Bounds on ground-state correlations in the ionic t–V model on the dimerized chain at n = 1/2

Spinless fermions move on an infinite one-dimensional lattice with sites A and B in each cell. Each cell's bonds, with the far end's cell offset in brackets, are of two types:
  α (strong): A–B, with t = 1, V = 2
  β (weak): B–A(1), with t = 0.8, V = 1.6
Each site has two bonds.

  H = Σ_bonds [−t T_ij + V q_i q_j] + Σ_sites ε q_i,

with T_ij = c†_i c_j + h.c. and q_i = n_i − ½. Here ε = 1 on A; ε = −1 on B. There are n = 1/2 fermions per site, or 1 per cell, and e is the ground-state energy per site. What can be proved about ⟨q(A0)⟩ and ⟨q(B0) q(A1)⟩ and about other local means, in any ground state averaged over the translations and point symmetries of H? Sites are named by position, so B1 is site B of cell 1.

Bounds and proved ranges are rounded outwards (lower ends down, upper ends up). Percentages come from the printed numbers.

Averaging also over the particle–hole symmetry changes none of the means bounded here. The state's expectation values (moments) have the given density, and obey four more kinds of constraint. Minimizing and maximizing a mean over all symmetric moments that do so is a semidefinite program, whose dual certifies the range.

Positivity: ⟨O†O⟩ ≥ 0 for every O on one bond, and for all linear combinations of the following. Operators are taken from windows: those of radius 0 to 15, counted in bonds, around the sites A0 B0 A1 B1 A2 B2 A3 B3 hold 8, 10, 12, 14, …, 36 and 38 sites. The largest supplies c_i. That of radius 6 supplies n_i; c†_i c_j; c_i c_j; q_i c_j; q_i c_l. Here a pair i, j is a bond; l is two bonds from i. Adjoints are included. Positivity is also imposed for all O on the sites A0 B0 A1 B1 A2 B2. These involve 847 moments and give e ≥ −1.145482.

Energy: a ground state lies below every trial state. Uncorrelated sites, filled at random so as to minimize just the on-site terms, have energy −0.95. A Hartree–Fock state with about equal densities on equivalent sites gives e ≤ −1.144586. A matrix-product state of bond dimension 13 gives e ≤ −1.145447. So the moments' energy is held below −1.145447.

Stationarity: ⟨[H, O]⟩ = 0 for every number-conserving O. A search among O of low degree gave 46 independent equations with no new moments, raising the bound to −1.145476. Examples follow.
O = c†_i c_j − h.c., with i = B1, j = A1, gives after merging equivalent terms
  −2⟨q(A1)⟩ + 2⟨q(B1)⟩ − 2⟨T(A1,B1)⟩ − 0.8⟨T(A1,A2)⟩ + 0.8⟨T(B0,B1)⟩ + 1.6⟨q(A2) T(A1,B1)⟩ − 1.6⟨q(B0) T(A1,B1)⟩ = 0.
From the best trial state's unrounded means these terms are about 0.82488, 0.82488, −0.91708, −0.05507, −0.05507, −0.31126 and −0.31126, with sum 0.00002. Without stationarity, the moments found at the lowest and highest ⟨q(A0)⟩ make it 0.03 and −0.03.
O = c†_i c_j − h.c., with i = A1, j = B0, gives after merging equivalent terms
  1.6⟨q(A0)⟩ − 1.6⟨q(B0)⟩ + ⟨T(A0,A1)⟩ + 2⟨T(B0,A1)⟩ − ⟨T(B0,B1)⟩ − 2⟨q(A0) T(B0,A1)⟩ + 2⟨q(B1) T(B0,A1)⟩ = 0.
From the best trial state's unrounded means these terms are about −0.66, −0.66, 0.07, 0.62, 0.07, 0.28 and 0.28, which cancel to two decimals.

Stability: the state is a ground state of H − μN for some chemical potential μ, so ⟨O†[H − μN, O]⟩ ≥ 0. This is imposed for linear combinations of one-site operators from the window of radius 6. Particle–hole symmetry allows μ = 0, so they may add or remove particles. Stability raises the bound on e to −1.145475. For Hermitian O it is the sum rule ⟨[O, [H, O]]⟩ ≥ 0:
  O = q(A1) gives ⟨T(A1,B1)⟩ + 0.8⟨T(B0,A1)⟩ ≥ 0.

The table has the proved ranges as constraints are added, and then as some are weakened again.
constraints | ⟨q(A0)⟩ | ⟨q(B0) q(A1)⟩ | seconds
single bonds and energy | −0.4864 to 0.1583 | −0.2500 to −0.0594 | <0.1
positivity and energy | −0.4146 to −0.4099 | −0.1976 to −0.1940 | 10
+ stationarity | −0.4125 to −0.4121 | −0.1959 to −0.1957 | 8
+ stability | −0.4125 to −0.4121 | −0.1959 to −0.1957 | 8
no energy ceiling | −0.4127 to −0.0668 | −0.2175 to −0.1625 | 7
no energy ceiling and no stability | −0.4127 to 0.2253 | −0.2378 to 0.2500 | 6

With all constraints, the proved ranges are these, beside uncertified values.
mean | bonds apart | proved range | best trial state | mean field
⟨q(A0)⟩ | 0 | −0.4125 to −0.4121 | −0.4124 | −0.4143
⟨T(A0,B0)⟩ | 1 | 0.4584 to 0.4590 | 0.4585 | 0.4552
⟨T(B0,A1)⟩ | 1 | 0.3087 to 0.3092 | 0.3088 | 0.3076
⟨T(B0,A2)⟩ | 3 | −0.0264 to −0.0252 | −0.0257 | −0.0240
⟨T(A0,B1)⟩ | 3 | −0.0408 to −0.0397 | −0.0399 | −0.0367
⟨q(B0) q(A1)⟩ | 1 | −0.1959 to −0.1957 | −0.1958 | −0.1953
⟨q(A0) q(B0)⟩ | 1 | −0.2236 to −0.2235 | −0.2236 | −0.2234
⟨q(A0) q(B1)⟩ | 3 | −0.1722 to −0.1718 | −0.1720 | −0.1720
⟨q(B0) q(A2)⟩ | 3 | −0.1721 to −0.1704 | −0.1706 | −0.1718

The ranges prove, for instance, ⟨T(A0,B0)⟩ > ⟨T(B0,A1)⟩ and ⟨q(B0) q(A1)⟩ > ⟨q(A0) q(B0)⟩. They exclude the mean-field value of 7 of these means. The energy itself is known to 0.014% of the 0.195447 gained over the uncorrelated sites: −1.145475 ≤ e ≤ −1.145447.